The order of the low levels of Li₂H⁵⁺ (line with spacings R and 3R/2, R = 1 bohr)

Two electrons move in the continuum around fixed nuclei: Li(1), H and Li(2) lie on a line in that order, with spacings R and 3R/2, where R = 1. In atomic units Ĥ = h₁ + h₂ + 1/r₁₂, with h = −∇²/2 − 3/r_Li(1) − 1/r_H − 3/r_Li(2). Energies omit the nuclear repulsion, 3/1 + 3/1.5 + 9/2.5 = 8.6. The point group is C∞v, of whose rotations about the z axis only multiples of 45° are used to sort the states. Levels are numbered 1¹Σ⁺, 2¹Σ⁺, … in each sector. How much of their order can be proved?

Bounds are rounded outwards (lower ones down, upper ones up). Gaps come from the printed numbers.

The states of h below −1.61 are counted by the eigenvalues above 1 of its Birman–Schwinger kernel. Expanding that in 1518 Sturmians, with a bound on the rest, shows that eigenvalue number 18 is at most 0.954, so there are only 17: 7×σ + 4×π + δ. Gaussian orbitals |i⟩ approximate those, and 5×σ + 3×π + δ more allow for correlation. Bounds on their residuals prove h ≥ Σ eᵢ|i⟩⟨i| − 1.61(1 − P), where P projects on all 30. These are the main ones used below, with their radius about the centre of charge, their mean inverse distance from each kind of centre (which shows where they sit) and their e:

orbital | √⟨r²⟩ | ⟨1/r_Li(1)⟩ | ⟨1/r_H⟩ | ⟨1/r_Li(2)⟩ | e
1σ | 1.26 | 2.87 | 1.11 | 0.46 | −6.770
2σ | 1.36 | 0.47 | 0.70 | 2.92 | −6.391
3σ | 1.07 | 1.03 | 1.55 | 0.83 | −4.056
1π | 1.56 | 0.72 | 0.80 | 0.59 | −3.154
4σ | 2.2 | 0.72 | 0.65 | 0.45 | −2.625

Without repulsion a configuration has its bare energy, the sum of its e. A state with an electron outside P is only known to lie above −6.770 − 1.61 = −8.380, a ceiling on every bound from these orbitals. Bazley's projection restores part of the repulsion: by Cauchy–Schwarz, 1/r₁₂ is at least the operator that is (Q r₁₂ Q)⁻¹ on a set Q of configurations and 0 elsewhere, so that replacement lowers every level. Here Q holds all 900 products, and the true Ĥ in the same space gives upper bounds (15 s). Each gap is relative to the level's distance below the one-electron ion at −6.769.

level | leading configuration (uncertified) | its bare energy | lower | upper | gap
1¹Σ⁺ | 1σ 2σ 90% | −6.770 − 6.391 = −13.161 | −12.746 | −12.741 | 0.084%
1³Σ⁺ | 1σ 2σ over 99% | −6.770 − 6.391 = −13.161 | −12.734 | −12.731 | 0.050%
2¹Σ⁺ | (1σ)² 88% | −6.770 − 6.770 = −13.540 | −11.969 | −11.829 | 2.8%
3¹Σ⁺ | (2σ)² 92% | −6.391 − 6.391 = −12.782 | −11.255 | −11.112 | 3.3%
2³Σ⁺ | 1σ 3σ 98% | −6.770 − 4.056 = −10.826 | −10.092 | −10.077 | 0.45%
4¹Σ⁺ | 1σ 3σ 93% | −6.770 − 4.056 = −10.826 | −9.899 | −9.831 | 2.2%
3³Σ⁺ | 2σ 3σ 98% | −6.391 − 4.056 = −10.447 | −9.803 | −9.791 | 0.40%
5¹Σ⁺ | 2σ 3σ 93% | −6.391 − 4.056 = −10.447 | −9.679 | −9.627 | 1.8%
1³Π | 1σ 1π 90% | −6.770 − 3.154 = −9.924 | −9.333 | −9.325 | 0.31%
1¹Π | 1σ 1π 84% | −6.770 − 3.154 = −9.924 | −9.304 | −9.292 | 0.48%
2³Π | 2σ 1π 92% | −6.391 − 3.154 = −9.545 | −9.035 | −9.029 | 0.27%
2¹Π | 2σ 1π 89% | −6.391 − 3.154 = −9.545 | −9.029 | −9.021 | 0.36%
4³Σ⁺ | 1σ 4σ 55% | −6.770 − 2.625 = −9.395 | −8.916 | −8.908 | 0.37%

The same calculation puts every other level at −8.907 or above, so exactly 5·1 + 2·2 + 4·3 + 2·6 = 33 states lie lower, counting each level's spin and spatial degeneracy. The proved order is 1¹Σ⁺ < 1³Σ⁺ < 2¹Σ⁺ < 3¹Σ⁺ < 2³Σ⁺ < 4¹Σ⁺ < 3³Σ⁺ < 5¹Σ⁺ < 1³Π < 1¹Π < {2³Π, 2¹Π} < 4³Σ⁺, with overlapping enclosures in braces. Repulsion puts 1³Σ⁺ below 2¹Σ⁺, although 1σ 2σ starts 0.379 above (1σ)².

Separate Temple–Lehmann bounds with correlated Gaussians narrow 1¹Σ⁺ to [−12.741268, −12.7412218], 1³Σ⁺ to [−12.7311187, −12.7311035], 2¹Σ⁺ to [−11.840202, −11.840102], 3¹Σ⁺ to [−11.12375, −11.12356] and 1³Π to [−9.33042, −9.32678].

Where one configuration makes up at least half of both a triplet and a singlet of the same symmetry, the best of these enclosures test Hund's rule. The means are those of the pure configuration in each spin:

configuration | levels | ⟨r₁₂⟩ | ⟨1/r₁₂⟩ | singlet − triplet | lower level
1σ 2σ | 1³Σ⁺, 1¹Σ⁺ | 2.44, 2.31 | 0.431, 0.540 | [−0.0101645, −0.0101031] | singlet
1σ 3σ | 2³Σ⁺, 4¹Σ⁺ | 1.51, 1.36 | 0.776, 1.06 | [0.178, 0.261] | triplet
2σ 3σ | 3³Σ⁺, 5¹Σ⁺ | 1.74, 1.61 | 0.673, 0.840 | [0.112, 0.176] | triplet
1σ 1π | 1³Π, 1¹Π | 1.80, 1.71 | 0.668, 0.764 | [0.02278, 0.03842] | triplet
2σ 1π | 2³Π, 2¹Π | 2.07, 2.03 | 0.567, 0.613 | [0.000, 0.014] | undecided